Two electrons in a triple well, in one dimension

Two electrons (ħ = m = 1) move in the continuum on the whole line, in the potential v(x) = −3.5 exp(−(x + 2.5)²/0.5625) − 3 exp(−x²/0.5625) − 3 exp(−(x − 2.5)²/0.5625). They have the softened Coulomb repulsion w(r) = 1/√(r² + 0.0625). E is the lowest singlet, and E′ the lowest triplet.

Bounds, including those on v and orbital energies, are rounded outwards (lower ones down, upper ones up). Gaps come from the printed numbers.

Cutting the line at ±7 with Neumann conditions can only lower E, and v ≥ −0.001 outside. With one or two electrons out there, their repulsion dropped and the rest bounded as below, the energy is at least −2.089 − 0.001 = −2.090 or −2 × 0.001 = −0.002. So a lower bound for |x| < 7 holds on the whole line, up to −2.090.

Inside the cuts, orbitals 1 to 3 have energies of at least −2.089, −1.780, −1.621. Dropping w gives E ≥ −2 × 2.089 = −4.178.

A preliminary trial state gives E ≤ −3.61. Bazley's inequality w ≥ P[P(w + c)⁻¹P]⁻¹P − c holds for any projection P and shift c > 0. If P keeps the orbital products with energy under the cutoff −3.61 + c, all others stay at or above −3.61, and a finite matrix gives the bound. For the orbitals (1,1) alone, ⟨w⟩ ≈ 2.005 would become 1/0.38381 − 1 ≈ 1.605 at c = 1. The cutoff −2.61 keeps six singlets and gives −3.612. The best trial state's main configurations in the first eight orbitals have these uncertified weights.
orbitals | energy | in that matrix's lowest state | in the best trial state
(1,2) | −2.089 − 1.780 = −3.869 | 0.7811 | 0.7786
(1,3) | −2.089 − 1.621 = −3.710 | 0.1875 | 0.1905
(1,1) | −2 × 2.089 = −4.178 | 0.0199 | 0.0191
(2,2) | −2 × 1.780 = −3.560 | 0.0108 | 0.0108
(2,3) | −1.780 − 1.621 = −3.401 | 0.0007 | 0.0007
all others | – | under 0.0005 | 0.0003

Rayleigh–Ritz with walls at ±7 gives upper bounds, and gaps are relative to w's effect, 0.567.
c | cutoff | Neumann states | lower | upper | gap | time
1 | −2.61 | 6 | −3.6117 | −3.6100 | 0.30% | 40 ms
2 | −1.61 | 15 | −3.61117 | −3.61080 | 0.065% | 40 ms
5 | 1.39 | 59 | −3.611084 | −3.611055 | 0.0051% | 50 ms
10 | 6.39 | 142 | −3.611077 | −3.611066 | 0.0019% | 70 ms
So −3.611077 ≤ E ≤ −3.611066. Removing one electron leaves one electron in [−2.08818, −2.08817], costing 1.522886 to 1.522907.

The same method encloses the other state.
state | bound without w (inside the cuts) | main orbitals and weight | lower | upper | minus E
lowest triplet | −3.869 | (1,2), 81% | −3.6103753 | −3.6103689 | [0.0006907, 0.0007081]

Other repulsions give:
w | E | E′ − E
0.1/√(r² + 0.0625) | [−3.98687, −3.98684] | [0.14999, 0.15003]
0.25/√(r² + 0.0625) | [−3.81838, −3.81835] | [0.02450, 0.02454]
0.5/√(r² + 0.0625) | [−3.73292, −3.73291] | [0.00460, 0.00462]
1.5/√(r² + 0.0625) | [−3.50058, −3.50057] | [0.00016, 0.00019]